Glauber dynamics of a soft Widom–Rowlinson mixture on the rectangular lattice

Every site of the rectangular lattice (each site has 2 horizontal bonds and 2 vertical bonds) has a particle A or B, or none (0). A configuration's weight has a factor 1/3 per horizontal bond that joins A to B, 0 per vertical bond that joins A to B and 1/4 per particle. At rate 1 each site is redrawn given the rest. Bound the generator's least nonzero decay rate Δ, for all large periodic systems whose sides are multiples of 6 cells.

All bounds and ranges are rounded outwards (lower limits down, upper ones up). The percentage width comes from the printed bounds.

Dobrushin's bound. A one-site difference between two coupled copies heals at rate 1. It spreads to a neighbour no faster than its influence, the total variation by which it changes that neighbour's law. So Δ ≥ 1 − Σ influence. Throughout, outside neighbours are treated as independent, even if shared or adjacent, which only adds cases. A site's law, as one neighbour (the partner) changes, with one row for each value of its odds, up to symmetry:
other neighbours | odds A:0:B without the partner | odds if the partner is A, 0, B | influence
horizontal bond:
horizontal A, vertical AB | 0:1:0 | 0:1:0, 0:1:0, 0:1:0 | 0
horizontal 0, vertical 00 | 1:4:1 | 3:12:1, 1:4:1, 1:12:3 | 1/8
horizontal A, vertical AA | 1:4:0 | 1:4:0, 1:4:0, 1:12:0 | 8/65
horizontal A, vertical 0B | 0:12:1 | 0:36:1, 0:12:1, 0:12:1 | 24/481
horizontal A, vertical 00 | 3:12:1 | 9:36:1, 3:12:1, 1:12:1 | 20/161
vertical bond:
horizontal A0, vertical B | 0:12:1 | 0:1:0, 0:12:1, 0:12:1 | 1/13
horizontal AB, vertical 0 | 1:12:1 | 1:12:0, 1:12:1, 0:12:1 | 1/13
horizontal 00, vertical 0 | 1:4:1 | 1:4:0, 1:4:1, 0:4:1 | 1/5
horizontal AA, vertical A | 1:4:0 | 1:4:0, 1:4:0, 0:1:0 | 1/5
horizontal A0, vertical 0 | 3:12:1 | 1:4:0, 3:12:1, 0:12:1 | 1/5
horizontal AA, vertical B | 0:36:1 | 0:1:0, 0:36:1, 0:36:1 | 1/37
horizontal AA, vertical 0 | 9:36:1 | 1:4:0, 9:36:1, 0:36:1 | 1/5
Here 1 − (2·1/8 + 2·1/5) gives Δ ≥ 7/20.

Pairs. Minus the generator is a sum H of projectors hₓ = 1 − (conditional average over site x), which commute unless adjacent, so H² ≥ H + Σ{h,h′} over bonds. Also {h,h′} ≥ −c(h + h′), with c the two sites' maximal correlation given the rest. The largest distinct values:
bond | their odds without each other | joint weights | c²
horizontal | 1:4:1, 1:4:1 | [[3,12,1], [12,48,12], [1,12,3]] | 1/64
vertical | 1:4:0, 0:4:1 | [[0,1,0], [0,4,1], [0,0,0]] | 1²/(1·5·5·1) = 1/25
So the largest c on each bond equals the largest influence, and this gains nothing on Dobrushin.

Clusters. A semidefinite program shares the products in H² among the bonds and the connected sets of k sites, so that each set's Σb{h,h′} + Σah is ≥ 0 for every boundary. Then Δ ≥ 1 − Σa, summed over the sets that contain a site.
k | shapes | boundary cases | Δ ≥ (each a constant) | Δ ≥ (each a depends on the neighbours) | unknowns in the latter | seconds
2 | 2 | 113 | 0.349 | 0.382 | 51 | 0.07
3 | 3 | 1396 | 0.402 | 0.438 | 259 | 5
Without the positive products of non-neighbours, k = 3 gives 0.401.

Upper bound. Δ ≤ ⟨H²⟩/⟨H⟩ for any test function. Take Σεₓuₓ, with u = 1, 0, −1 on A, 0, B and ε of one sign. With dₓ = hₓuₓ, the ratio is 1 + 2Σ_bonds Re(ε*ε′)⟨dd′⟩/Σ_sites |ε|²⟨d²⟩. Each average lies between its extremes over all boundary conditions of a surrounding patch:
patch | ⟨d²⟩ | ⟨dd′⟩ horizontal | ⟨dd′⟩ vertical | Δ ≤
8 sites (0.03 s) | 0.2 to 0.281 | −0.0333 to −0.0163 | −0.0512 to −0.0282 | 0.684
10 sites (0.05 s) | 0.201 to 0.256 | −0.0291 to −0.0165 | −0.0447 to −0.0285 | 0.649
12 sites (0.4 s) | 0.201 to 0.24 | −0.0259 to −0.0166 | −0.0395 to −0.0288 | 0.622
Per cell, the last is 1 + (−2·0.0166 − 2·0.0288)/(0.24). So 0.438 ≤ Δ ≤ 0.622, a width of 30% of the upper bound.